Torsional levels of (Z)-2-fluoroethenol

Let φ be the C–C–O–H dihedral angle of (Z)-2-fluoroethenol (SMILES O/C=C\F). In cm⁻¹, on 2π-periodic functions,

H = −F d²/dφ² + V, F = 21.6, V = 1244 − 465 cos φ − 646 cos 2φ − 133 cos 3φ.

V was fitted to MP2/def2-TZVPP energies along a relaxed scan (rms error 3 cm⁻¹), and F to the inverse reduced moment of inertia; the rounded numbers define H. Let E₀ < E₁ < … be the levels whose states are even in φ. Bound the ground level E₀ and the spacings above it, and find what they prove about the shape of (Z)-2-fluoroethenol. All claims are about this model, not about experiment.

Bounds, including derived ones, the tabulated min U and any figure marked "at least", are rounded outwards (lower ones down, upper ones up). Percentages come from the printed numbers.

Between 0° and 180°, V peaks at 91° (1890.9). The well at 0° has V = 0.00 and V″ = 4246.0, so its harmonic quantum is √(2·21.6·4246.0) = 428.28 and its harmonic ground level 214.14. The well at 180° has V = 1196.00 and V″ = 922.00, so its harmonic quantum is √(2·21.6·922.00) = 199.58 and its harmonic ground level 1295.79.

For any S(φ), Barta's inequality with exp S gives E₀ ≥ min U, where U = V − 21.6(S″ + S′²). A cosine series S makes U a polynomial in cos φ, whose minimum is checked by Sturm's theorem.

S = 8.84 cos φ gives U ≈ 400.0 − 274.1 cos φ + 198.0 cos 2φ − 133.0 cos 3φ, with the minima 190.9 at 0° and 193.7 at 97°.

S = 8.566117 cos φ + 0.255719 cos 2φ gives a U with the minima 207.12225 at 0° and 207.12231 at 23°.

S = 8.680808 cos φ + 0.2096499 cos 2φ + 0.0077715 cos 3φ gives a U with the minima 207.129721 at 10° and 207.129771 at 31°.

cosines in S | best min U found | distance to the upper bound 207.130591, relative to the zero-point energy 207 | time
1 | 190.9 | 7.8% | 80 ms
2 | 207.1222 | 0.0041% | 100 ms
3 | 207.12972 | 0.00042% | 200 ms

Excited levels need another argument. Keep cos mφ for m ≤ M. Within the omitted waves H ≥ 21.6m², and only the first 3 of them couple back, so a finite matrix bounds every level from below. That floor passes E₂ only from m ≈ √(1296/21.6) = 7.7. The upper ends are Ritz values, and the results after this table use M = 20. Rows that would repeat the one above are left out.

M | E₀ | E₂ | time
4 | [108, 248] | [695, 1332] | 6 ms
8 | [206.93, 207.42] | [1295.833588, 1295.833606] | 6 ms
12 | [207.13052, 207.13080] | [1295.833600, 1295.833602] | 10 ms
16 | [207.130590, 207.130591] | [1295.833600, 1295.833601] | 10 ms

In this table Barta's bound with 3 cosines is passed at M = 12. The lowest harmonic level, 214.14, is too high by at least 7.0.

With E₁ in [974.3403, 974.3404], the spacing E₁ − E₀ is 767.20 to 767.21. The same truncation works in the other sector, where the bounds are subtracted before rounding. Among sin mφ, the lowest level is 399.34 to 399.35 above E₀. E₀ is about 1683.8 below the lowest peak, at 91°.

Which levels belong to the well at 180°? A Ritz vector's residual, over the certified distance to the neighbouring levels, bounds the error in any probability (Davis–Kahan), here by 4×10⁻⁶. The weights from 91° to 180°, with its symmetric images, are:

level | energy | weight
E₀ | [207.130590, 207.130591] | ≤ 0.001
E₁ | [974.3403, 974.3404] | ≤ 0.001
E₂ | [1295.833600, 1295.833601] | ≥ 0.999

So E₂ is the first of these levels to lie mostly in that range, and it is below the well's rim, 1890.9. That conformer of (Z)-2-fluoroethenol is 1088.7 to 1088.8 cm⁻¹ above the ground level. Against the well at 0°, the minima alone would say 1196.00, and the harmonic levels 1081.65.

Gaps and ratios use the printed bounds unless stated. Intermediate decimals and uncertified values are each rounded from full precision.